Temple and Schur bounds for Mn₄Cu as a 5-site fragment of the honeycomb lattice

Sites 1, 2, 4, 5 are Mn²⁺ (s = 5/2); site 3 is Cu²⁺ (s = 1/2). H = Σ J Sᵢ·Sⱼ over 4 bonds (model values, cm⁻¹):
J = 24 on 1–3
J = 20 on 3–4, 3–5
J = 4 on 2–4
Bound E(S), the lowest energy of total spin S, and find the ground state's spin.

Bounds are rounded outwards (lower ones down, upper ones up), and the squared elements w and the terms of Schur's sum are rounded up. Errors and differences come from the printed numbers.

With S(…) summing spins, H is H₀ = 20 S(1,4,5)·S₃ plus V = 4 S₁·S₃ + 4 S₂·S₄. If S(1,5), S(1,4,5) and S(1,3,4,5) have spins a, b and c, H₀ has Kambe's levels ε = −10 b(b+1) + 10 c(c+1) − 7.5. Piece by piece,
  4 S₁·S₃ ≥ −4×(1/2)×(5/2 + 1) = −7
  4 S₂·S₄ ≥ −4×(5/2)×(5/2 + 1) = −35
So V ≥ −7 − 35 = −42.

By Weyl, a sector's nth level is at least its nth ε − 42; ρ is this bound for n = 2. Its first Kambe state has ⟨H⟩ = η ≥ E, where each bond of V adds J × projection factors × the dot product of the groups it joins. V's squared elements w to other states follow from 6j symbols, and only nonzero ones are listed. Temple gives E ≥ η − Σw/(ρ − η) if η < ρ. The Schur complement gives E ≥ L if L < ρ and Σ w/(ε − 42 − L) ≤ η − L.

S = 9/2, 45 multiplets: (a, b, c) = (5, 15/2, 7) at ε = −85, (4, 13/2, 6) at −75, (5, 13/2, 6) at −75, (3, 11/2, 5) at −65, …
  η = −85 + 4×(1/3)×(−17/4) + 4×(17/48)×(−20) = −119, and ρ = −117.
  To (5, 13/2, 6) at −75: w = 4²×150/49 < 48.98
  To (4, 13/2, 7) at 65: w = 4²×2/3 < 10.67
  To (5, 13/2, 7) at 65: w = (7×4 + 5×4)²×2/441 < 10.45
  Temple: E ≥ −119 − 70.1/2 ≥ −154.05, worse than Weyl's −127.
  Schur: L = −125.16 works, as 48.98/8.16 + 10.67/148.16 + 10.45/148.16 ≤ 6.003 + 0.073 + 0.071 = 6.147 ≤ 6.16.

S = 11/2, 36 multiplets: (a, b, c) = (5, 15/2, 7) at ε = −85, (4, 13/2, 6) at −75, (5, 13/2, 6) at −75, (3, 11/2, 5) at −65, …
  η = −85 + 4×(1/3)×(−17/4) + 4×(17/48)×(−29/2) = −2669/24, between −111.209 and −111.208, and ρ = −117.
  To (5, 13/2, 6) at −75: w = 4²×2560/441 < 92.88
  To (4, 13/2, 7) at 65: w = 4²×2/3 < 10.67
  To (5, 13/2, 7) at 65: w = (56×4 + 29×4)²×1/14112 < 8.192
  To (5, 15/2, 8) at 75: w = 4²×935/9216 < 1.624
  Temple fails, as η ≥ ρ.
  Schur: L = −124.22 works, as 92.88/7.22 + 10.67/147.22 + 8.192/147.22 + 1.624/157.22 ≤ 12.865 + 0.073 + 0.056 + 0.011 = 13.005 ≤ 13.011.

S = 7/2, 48 multiplets: (a, b, c) = (4, 13/2, 6) at ε = −75, (5, 13/2, 6) at −75, (3, 11/2, 5) at −65, (4, 11/2, 5) at −65, …
  η = −75 + 4×(4/13)×(−15/4) + 4×(75/182)×(−35/2) = −1410/13, between −108.462 and −108.461. The lowest ε is degenerate, so Weyl's E ≥ −117 stands.

S = 13/2, 25 multiplets: (a, b, c) = (5, 15/2, 7) at ε = −85, (4, 13/2, 6) at −75, (5, 13/2, 6) at −75, (3, 11/2, 5) at −65, …
  η = −85 + 4×(1/3)×(−17/4) + 4×(17/48)×(−8) = −102, and ρ = −117.
  To (5, 13/2, 6) at −75: w = 4²×374/49 < 122.2
  To (4, 13/2, 7) at 65: w = 4²×2/3 < 10.67
  To (5, 13/2, 7) at 65: w = (7×4 + 2×4)²×2/441 < 5.878
  To (5, 15/2, 8) at 75: w = 4²×3/16 = 3
  Temple fails, as η ≥ ρ.
  Schur: L = −122.89 works, as 122.2/5.89 + 10.67/145.89 + 5.878/145.89 + 3/155.89 ≤ 20.748 + 0.074 + 0.041 + 0.02 = 20.883 ≤ 20.89.

Diagonalization certifies −121.434 ≤ E(9/2) ≤ −121.433. Errors from that upper end, relative to η − E ≈ −119 + 121.433 = 2.433, with Schur and Ritz keeping the lowest Kambe states exactly:
  Weyl: ≥ −127 (229%)
  Temple: ≥ −154.05 (1341%)
  1 state: ≥ −125.16 (153%), ≤ −119 (100%)
  3 states: ≥ −122.28 (35%), ≤ −120.97 (19%)
  6 states: ≥ −121.520 (3.6%), ≤ −121.26 (7.1%)
  10 states: ≥ −121.452 (0.78%), ≤ −121.30 (5.5%)
  21 states: ≥ −121.447 (0.58%), ≤ −121.30 (5.5%)
Second-order perturbation theory, −119 − 48.98/10 − 10.67/150 − 10.45/150 ≈ −124.04, is too low by 107% of η − E.

For other spins Weyl gives E(15/2) ≥ −127 from (5, 15/2, 7), E(17/2) ≥ −127 from (5, 15/2, 7), E(19/2) ≥ −127 from (5, 15/2, 7), E(5/2) ≥ −107 from (3, 11/2, 5), and no less for the rest. Schur improves that to E(15/2) ≥ −121.22, E(17/2) ≥ −119.26 and E(19/2) ≥ −66.03. That leaves S = 9/2, 11/2 and 13/2 open. With every sector diagonalized, E(9/2) ≤ −121.433 and any other spin has E ≥ −115.823, so 9/2 is lowest, by at least 5.61 cm⁻¹.